The best order of 4 unequal inverse-square repellers in a linear harmonic trap

4 classical particles move on the x axis: 1 of kind A (charge q = 1, trap energy 0.5x²), 1 of kind B (charge q = 2, trap energy 2x²), 1 of kind C (charge q = 3, trap energy 2x²) and 1 of kind D (charge q = 4, trap energy 0.5x²). A pair at distance r adds qq′/r². Find the order in the ground state, and enclose its energy E₀.

Bounds, including the cost of other orders, are rounded outwards (lower ones down, upper ones up), and the closest rival's energy down and its slack up. Percentages come from the printed bounds.

Clusters first. Write each trap energy as kx²/2. The k total 10, so Lagrange's identity bounds the trap energy below by Σ_pairs kk′r²/20, and each pair can be minimized alone.
pair | number | energy | best r | minimum
AB | 1 | (1/5)r² + 2/r² | 1.778 | 1.2649
AC | 1 | (1/5)r² + 3/r² | 1.968 | 1.5492
AD | 1 | (1/20)r² + 4/r² | 2.991 | 0.8944
BC | 1 | (4/5)r² + 6/r² | 1.655 | 4.3818
BD | 1 | (1/5)r² + 8/r² | 2.515 | 2.5298
CD | 1 | (1/5)r² + 12/r² | 2.783 | 3.0984
So E₀ ≥ 13.71. The sum of a triple's three such pair energies has the minimum (certified as below) ABC 7.914 (×1), ABD 4.882 (×1), ACD 5.875 (×1), CBD 10.677 (×1). Each pair lies in 2 triples, and dividing the total by 2 gives E₀ ≥ 14.67.

In a fixed order each pair energy is convex in x′ − x, so it lies above its tangent at trial positions, a constant force 2qq′/r³. The particles then decouple. With G the net force on one from the others, minimizing kx²/2 − Gx gives E ≥ E_trial − Σ (kx − G)²/(2k) for that whole order. Take ACBD at −2.21, −0.76, 0.64, 2.65. For each later particle, a row gives the distance, the pair energy and the force on that particle.
A₁ | 1.45, 1.4269, 1.9681 | 2.85, 0.2462, 0.1728 | 4.86, 0.1694, 0.0697
C₂ | 1.4, 3.0612, 4.3732 | 3.41, 1.032, 0.6053
B₃ | 2.01, 1.9801, 1.9703
particle | G | kx | slack
A₁ | −2.2106 | −2.21 | 1.8×10⁻⁷
C₂ | −3.0104 | −3.04 | 0.00011
B₃ | 2.5757 | 2.56 | 3.1×10⁻⁵
D₄ | 2.6453 | 2.65 | 1.1×10⁻⁵
The rows' pair energies sum to 1.8425 + 4.0932 + 1.9801, and the trap adds 7.9277. The minimum for ACBD is therefore in [15.8433, 15.8436].

trial for ACBD | lower | upper | gap/E₀
equal spacing 1.6 from −2.3, matched to the equilibrium | 11.3 | 16.6 | 33%
equilibrium rounded to 0.1 | 15.73 | 15.88 | 0.95%
equilibrium rounded to 0.01 | 15.84335 | 15.84351 | 0.0010%
equilibrium rounded to 0.001 | 15.8434121 | 15.8434176 | 3.5×10⁻⁵%
Measured from the final upper bound, the cluster bounds leave 13% and 7.4%.

The closest rival, ABCD, taken at −2.1, −0.8, 0.6, 2.8, has the unbalanced forces −0.093, 0.305, 0.024, −0.135, so it can't go below its energy less its slack, 16.044 − 0.026 = 16.018. Certifying all 12 orders (up to reflection) at their equilibria, in interval arithmetic, took 0.01 s.
rank | order | spacings | E, at least
1 | ACBD | 1.45, 1.40, 2.01 | 15.8434163
2 | ABCD | 1.32, 1.39, 2.17 | 16.039
3 | CBAD | 1.41, 1.13, 1.63 | 16.565
4 | BCAD | 1.38, 1.26, 1.63 | 17.39
5 | CABD | 1.14, 1.01, 1.97 | 17.56
6 | BACD | 1.00, 1.13, 2.14 | 18.28
7 | ADBC | 1.40, 1.62, 1.41 | 19.58
8 | ADCB | 1.39, 1.77, 1.37 | 20.60
9 | ABDC | 1.27, 1.37, 1.55 | 23.80
10 | ACDB | 1.39, 1.55, 1.36 | 24.29
11 | BDAC | 1.33, 1.16, 1.09 | 26.34
12 | BADC | 0.93, 1.14, 1.52 | 26.62
The first equilibrium's energy is at most 15.8434164. So 15.8434163 ≤ E₀ ≤ 15.8434164, and the ground state is ACBD. Any inequivalent order costs at least 0.19 more, about 1.2% of E₀.